The quadrupole moment Θ_xx of isodiazene from density matrices under an energy cap

Isodiazene, H₂NN, is planar (yz), with N–N′ in that order along the twofold axis z. It has N–H = 1.06 Å, N–N′ = 1.21 Å and ∠HNN′ = 125°. Ĥ is the Coulomb Hamiltonian of 8 electrons (8 more are frozen) in 8 orbitals: 1b₂² 5a₁² 1b₁² 2b₂² of Hartree–Fock (RHF) in cc-pVDZ, and the 4 virtual combinations closest to the STO-3G space. Its rounded integrals define a finite-basis problem, not the continuum one. Energies are in mEh, with totals counted from E(RHF) = −109.974 Eh. The Fock levels are 1b₂ −730 (56% on N), 5a₁ −573 (83% on N′), 1b₁ −537 (75% on N), 2b₂ −346 (82% on N′), 2b₁ 255 (75% on N′), 6a₁ 460 (61% on H), 3b₂ 574 (52% on H) and 7a₁ 903 (52% on N′). Percentages are uncertified weights of orbitals on sets of like atoms and, below, of vectors in excitations i → a of the RHF determinant (only the largest are listed).

ψ is the lowest of 480 ¹A₁ states (in C₂v), and A is the quadrupole moment Θ_xx, ½Σq(3x² − r²) over all charges q, about the centre of nuclear charge (in ea₀²). Operators are projected on these states. Enclose ⟨A⟩ in ψ by semidefinite programs over the 337 elements of the one- and two-electron density matrices, given the electron number N, the spin S and an upper bound U on the energy. Bounds are rounded outwards. Widths are taken from the printed bounds; other table entries, intermediate steps and diagnostics use unrounded values.

The one-electron matrix of A has the rounded eigenvalues −0.72, 0.34, 0.47, 0.62, 1.57, 2.15, 3.42, 4.03, and the nuclei and frozen electrons add −10.00. Filling the unrounded ones from either end with 4 pairs gives A₋ = −8.6 ≤ A ≤ A₊ = 12.4. Shell by shell, RHF gives −10.002 (nuclei and frozen electrons) + 2×1.600 (1b₂) + 2×2.022 (5a₁) − 2×0.699 (1b₁) + 2×1.983 (2b₂) ≈ −0.19. Every state has ⟨O†O⟩ ≥ 0 for O ~ aa (D), a†a† (Q) and a†a (G), and ⟨O†O + OO†⟩ ≥ 0 for aaa (T1) and a†aa (T2). For O ~ a†a that keep its spin and spatial symmetry, the eigenstate ψ also obeys 7 Brillouin equations ⟨[Ĥ, O]⟩ = 0 (B) and, being the lowest, stability, ⟨[O†, [Ĥ, O]]⟩ ≥ 0 (St). So ⟨A⟩ lies between the extremes of A over all density matrices that pass these tests and have ⟨Ĥ⟩ ≤ U; no gap is needed. With U = −71.88, from full CI, verified dual solutions give these intervals, whose widths are in units of 0.0965, the distance from RHF's −0.1893 to the uncertified true −0.0928:
conditions | largest block | seconds | energy ≥ | ⟨A⟩ | width
D and occupations ≤ 2 | 15 | 0.26 | −3189 | [−7.8, 12.4] | 210
DQ | 15 | 0.23 | −760 | [−3.6, 4.6] | 85
DQG | 22 | 0.56 | −87 | [−0.7, 0.6] | 13
DQG + B | 22 | 0.54 | −87 | [−0.33, 0.18] | 5.3
DQG + T1 + T2 | 144 | 19 | −72.29 | [−0.19, 0.01] | 2.1
DQG + T1 + T2 + B | 144 | 17 | −72.29 | [−0.123, −0.059] | 0.66

B removes 61% of the DQG width. It cannot raise the energy bound, since the relaxed set is closed under orbital rotations. T1 and T2 take the distance from that bound to U from 15.12 to 0.41, for which a square-root law predicts a width of 1.3×√(0.41/15.12) ≈ 0.21; it is 0.2. Keeping occupations between 0 and 2, DQG + B gives [−0.46, 0.25] without D, [−0.63, 0.29] without Q and [−2.8, 4.3] without G.

On states of this N and S, with the squares O†O sorted by O's spin, the DQG certificates read, with rounded multipliers, A + 0.7 ⪰ 0.0201(U − Ĥ) + squares, whose mean in ψ includes 56% from singlet G, 20% from triplet G and 13% from singlet D; and 0.6 − A ⪰ 0.0202(U − Ĥ) + squares, whose mean in ψ includes 48% from singlet G, 28% from triplet G and 13% from singlet Q. DQG's extreme one-electron density matrices (uncertified) differ most in:
element | of A | at the minimum | in ψ | at the maximum
2b₂–3b₂ | 0.78 | −0.029 | 0.077 | 0.209
1b₂–3b₂ | 1.41 | −0.118 | −0.022 | 0.073
5a₁–7a₁ | 0.68 | −0.086 | −0.036 | 0.014
5a₁–6a₁ | 0.29 | −0.002 | 0.014 | 0.054
The minimum has |⟨[Ĥ, O]⟩| = 260 for the rotation of 1b₂ into 3b₂, and a violated doublet T2 condition, led by a†(1b₁) a(1b₁) a(2b₁). The maximum has |⟨[Ĥ, O]⟩| = 260 for the rotation of 1b₂ into 3b₂, and a violated doublet T2 condition, led by a†(3b₂) a(3b₂) a(1b₂).

Looser caps give these intervals, beside the extremes over genuine states under the same cap:
cap U | all ¹A₁ states (uncertified) | DQG | DQG + B | DQG + B + St
none | – | [−8.6, 12.4] | [−6.1, 10.4] | [−4.5, 8.6]
0 (RHF) | [−1.4, 1.2] | [−1.6, 1.5] | [−1.2, 0.7] | [−1.2, 0.7]
−68.1 (CISD) | [−0.39, 0.21] | [−0.8, 0.7] | [−0.37, 0.21] | [−0.37, 0.21]
−71.88 (full CI) | [−0.106, −0.080] | [−0.7, 0.6] | [−0.33, 0.18] | [−0.33, 0.18]

Under the RHF cap, DQG + B gives a narrower interval than perfect knowledge of which density matrices belong to states would. With no cap, B and St leave 62% of DQG's interval, and B alone 79%. The RHF value, −0.1893, is first excluded by DQG + T1 + T2 + B, and that proves that correlation in this space raises ⟨A⟩ by 0.066 to 0.131 ea₀². ⟨A⟩ is negative, as DQG + T1 + T2 + B is the first to prove.